Quantum free energy of scalar vibrations on the square–hexagon–dodecagon lattice with two types of bond at T = 1/2

The infinite square–hexagon–dodecagon lattice has sites A to L in each cell (r₁,r₂). With a bare letter meaning cell 0, the bonds of type 1 are the translates of A–B, A–C, B–D, C–D, E–G, E–H, F–I, F–J, G–K, H–K, I–L and J–L; those of type 2 are the translates of A–L(0,−1), B–K(1,−1), C–E, D–F, G–J(−1,0) and H–I. Each site has one displacement u, with mass 1. Bonds have energy ½κ(u − u′)², with κ = 2 on type 1 and 1 on type 2. With ħ and Boltzmann's constant 1, bound W, the excess of the quantum over the classical free energy per mode.

Bounds are rounded outwards (lower ones down, upper ones up), and the gaps between them come from the printed numbers.

W is the mean of g = T ln(sinh y/y), y = √x, over the eigenvalues x = ω² of D, the matrix of force constants. As a sum of T ln(1 + x/ν²) over Matsubara frequencies ν, g(x) has derivatives of alternating sign. The largest absolute row sum of D is 10, so x ≤ 10.

Summing the squares in a row of Dᵏ gives the diagonal of D²ᵏ.
D²: 5² + 2×2² + 1² = 34; D⁴: 34² + 2×20² + 10² + 8² + 4×2² = 2136; D⁶: 260² + 2×186² + 120² + 92² + 4×30² + 2×8² + 6² + 3×4² + 2² = 163472.

For k = 0, 1, …, the moments mₖ = ⟨xᵏ⟩ begin 1, 5, 34, 260, 2136, 18400, 163472, 1481520. The means of (10 − x)xᵏ begin 5, 16, 80, 464, 2960, 20528.

A Gauss, Radau or Lobatto rule replaces the spectrum by a few weighted nodes with the same moments up to order K, fixing none, one or both ends of x's range as nodes. The others are the roots of a polynomial that is orthogonal under the weight which vanishes at those ends. The rule integrates a Hermite interpolant of g, whose remainder has one sign, so rules with a node at 0 give lower bounds and the others upper bounds.
K = 1: Lobatto gives (1/2) g(0) + (1/2) g(10), so W ≥ 0.329.
   Gauss gives g(5), so W ≤ 0.364.
K = 2: Radau gives (9/34) g(0) + (25/34) g(34/5), so W ≥ 0.3494.
   Radau gives (25/34) g(16/5) + (9/34) g(10) ≈ 0.1786 + 0.1742, so W ≤ 0.3528.
K = 3: Lobatto gives (9/50) g(0) + (16/25) g(5) + (9/50) g(10) ≈ 0 + 0.23255 + 0.11844, so W ≥ 0.35099.
   Gauss, from the roots of x² − 10x + 16, gives (1/2) g(2) + (1/2) g(8) ≈ 0.078392 + 0.273015, so W ≤ 0.35141.
K = 4: Radau, from the roots of 9x² − 115x + 314, gives (45/314) g(0) + 0.525529 g(3.95393) + 0.331159 g(8.82385) ≈ 0 + 0.154775 + 0.196375, so W ≥ 0.351150.
   Radau, from the roots of 9x² − 65x + 64, gives 0.33116 g((65 − √1921)/18) + 0.52553 g((65 + √1921)/18) + (45/314) g(10) ≈ 0.031273 + 0.225631 + 0.094303, so W ≤ 0.351207.
K = 5: Lobatto, from the roots of x² − 10x + 21, gives (5/42) g(0) + (8/21) g(3) + (8/21) g(7) + (5/42) g(10) ≈ 0 + 0.0871992 + 0.1856385 + 0.0783360, so W ≥ 0.351173.
   Gauss, from the roots of 9x³ − 135x² + 514x − 320, gives 0.251553 g((15 − √161)/3) + (80/161) g(5) + 0.251553 g((15 + √161)/3) ≈ 0.015756 + 0.180550 + 0.154876, so W ≤ 0.351182.

Gaps are relative to the last row's midpoint, W ≈ 0.351.
K | W ≥ | W ≤ | gap/W
6 | 0.35117936 | 0.35118027 | 0.00026%
7 | 0.35117978 | 0.35117992 | 4.0×10⁻⁵%
These rules and 20 exact moments took 0.2 s. The Wigner–Kirkwood series begins 5/12 − 17/180 + 26/567 − 89/3150 ≈ 0.3398. At K = 6, knowing only x ≤ 20 gives W ≤ 0.35118081, and having no ceiling W ≤ 0.35118184, which multiply the gap by 1.6 and 2.7.

The derivatives of √x and ln x alternate too, so the K = 7 rules put the zero-point energy per mode at 1.0366 ≤ ⟨ω⟩/2 ≤ 1.0465. For the classical free energy T⟨ln(ω/T)⟩ they give only the upper bound 0.6658, since the lower rule has a node at ω = 0.